One- and two-photon Jaynes–Cummings model with a Stark term: sixth level of a sector

A doublet (σz = ±1, σ₊ = σ₋† = |↑⟩⟨↓|) couples to an untruncated oscillator a. In units of a's quantum,
H = a†a + 2.5σz − 0.25σz a†a + 0.25(a²σ₊ + a†²σ₋) + 0.2(aσ₊ + a†σ₋).
Enclose the sixth-lowest eigenvalue E among the states that H connects to |1,↓⟩ (one quantum).

Bounds are rounded outwards (lower ones down, upper ones up). Gaps come from the printed numbers.

a²σ₊ annihilates |1,↓⟩, and aσ₊ and a†²σ₋ alternately generate |1,↓⟩, |0,↑⟩, |2,↓⟩, |1,↑⟩, |3,↓⟩, …. In this chain d(n) = ⟨n|H|n⟩ and β(n) = ⟨n−1|H|n⟩², counting sites from 0.
|j+1,↓⟩: d(2j) = (j+1) − 2.5 + 0.25(j+1) = 1.25j − 1.25, β(2j) = 0.0625j(j+1).
|j,↑⟩: d(2j+1) = j + 2.5 − 0.25j = 0.75j + 2.5, β(2j+1) = 0.04(j+1).
Thus d = −1.25, 2.5, 0, 3.25, 1.25, 4, 2.5, 4.75, … and β = 0, 0.04, 0.125, 0.08, 0.375, 0.12, 0.75, 0.16, ….

For any weight q > 0, a link can lower the energy by at most qψ(n)² + (β/q)ψ(n−1)², by a completed square. So H ≥ diag R, with R(n) = d(n) − q(n) − β(n+1)/q(n+1) and q(0) = 0. For the tail, q(2j) = 0.25(j+1) and q(2j+1) = 0.25(j+1) give, for n ≥ 1,
R(2j) = 1.25j − 1.25 − 0.25(j+1) − 0.16 = j − 1.66,
R(2j+1) = 0.75j + 2.5 − 0.25(j+1) − 0.25(j+1) = 0.25j + 2.
Beyond site 12, R(n) ≥ R(13) = 3.5 ≥ x = 2.968, so there the pivots of H − x, eliminated inwards by p(n) = d(n) − x − β(n+1)/p(n+1), are at least q(n). From q(13) = 1.75, rounding down:
p(12): 3.282 − 0.28/1.75 → 3.122
p(11): 3.282 − 2.625/3.122 → 2.441
p(10): 2.032 − 0.24/2.441 → 1.933
p(9): 2.532 − 1.875/1.933 → 1.562
p(8): 0.782 − 0.2/1.562 → 0.653
p(7): 1.782 − 1.25/0.653 → −0.133
p(6): −0.468 + 0.16/0.133 → 0.735
p(5): 1.032 − 0.75/0.735 → 0.011
p(4): −1.718 − 0.12/0.011 → −12.628
p(3): 0.282 + 0.375/12.628 → 0.311
p(2): −2.968 − 0.08/0.311 → −3.226
p(1): −0.468 + 0.125/3.226 → −0.43
p(0): −4.218 + 0.04/0.43 → −4.125
With five negative pivots, Sylvester's law of inertia allows at most five levels below x, so E ≥ 2.968.

Cutting the chain after site 12 can only raise each level (Ritz). At x = 2.97, rounding up:
p(12): 3.28 → 3.28
p(11): 3.28 − 2.625/3.28 → 2.48
p(10): 2.03 − 0.24/2.48 → 1.934
p(9): 2.53 − 1.875/1.934 → 1.561
p(8): 0.78 − 0.2/1.561 → 0.652
p(7): 1.78 − 1.25/0.652 → −0.137
p(6): −0.47 + 0.16/0.137 → 0.698
p(5): 1.03 − 0.75/0.698 → −0.044
p(4): −1.72 + 0.12/0.044 → 1.008
p(3): 0.28 − 0.375/1.008 → −0.092
p(2): −2.97 + 0.08/0.092 → −2.1
p(1): −0.47 + 0.125/2.1 → −0.41
p(0): −4.22 + 0.04/0.41 → −4.122
Six are negative, so E < 2.97.

Likewise, with more digits and enough sites to converge, for levels 1 to 7:
level | uncoupled | lower | upper
1 | −1.25 | −1.2610 | −1.2609
2 | 0 | −0.0743 | −0.0742
3 | 1.25 | 1.0365 | 1.0366
4 | 2.5 | 2.0522 | 2.0523
5 | 2.5 | 2.5578 | 2.5579
6 | 3.25 | 2.9697 | 2.9698
7 | 3.75 | 3.4389 | 3.4390
Levels 5 and 6 stay at least 0.411 apart.

Levels 5 to 7 have the mean spacing D ≈ 0.441. Each row is a separate certificate, whose pivots keep more digits than the worked ones.
last site kept | lower (pivots) | upper (chain cut there) | gap/D | time
5 | 1.34 (tail) | 4.06 | 6.2 | 4 ms
6 | 2.34 (tail) | 3.44 | 2.5 | 3 ms
8 | 2.94 | 3.06 | 0.27 | 3 ms
10 | 2.9679 | 2.9722 | 0.0098 | 5 ms
13 | 2.969736 | 2.969752 | 3.6e-5 | 3 ms
15 | 2.969746556 | 2.969746619 | 1.4e-7 | 5 ms
(tail): set by the least R further out.

The uncertified eigenvector's largest weights are 65.2% on |5,↓⟩, 22.2% on |3,↑⟩ and 5.4% on |4,↑⟩, with ⟨a†a⟩ ≈ 4.45 and ⟨σz⟩ ≈ −0.411.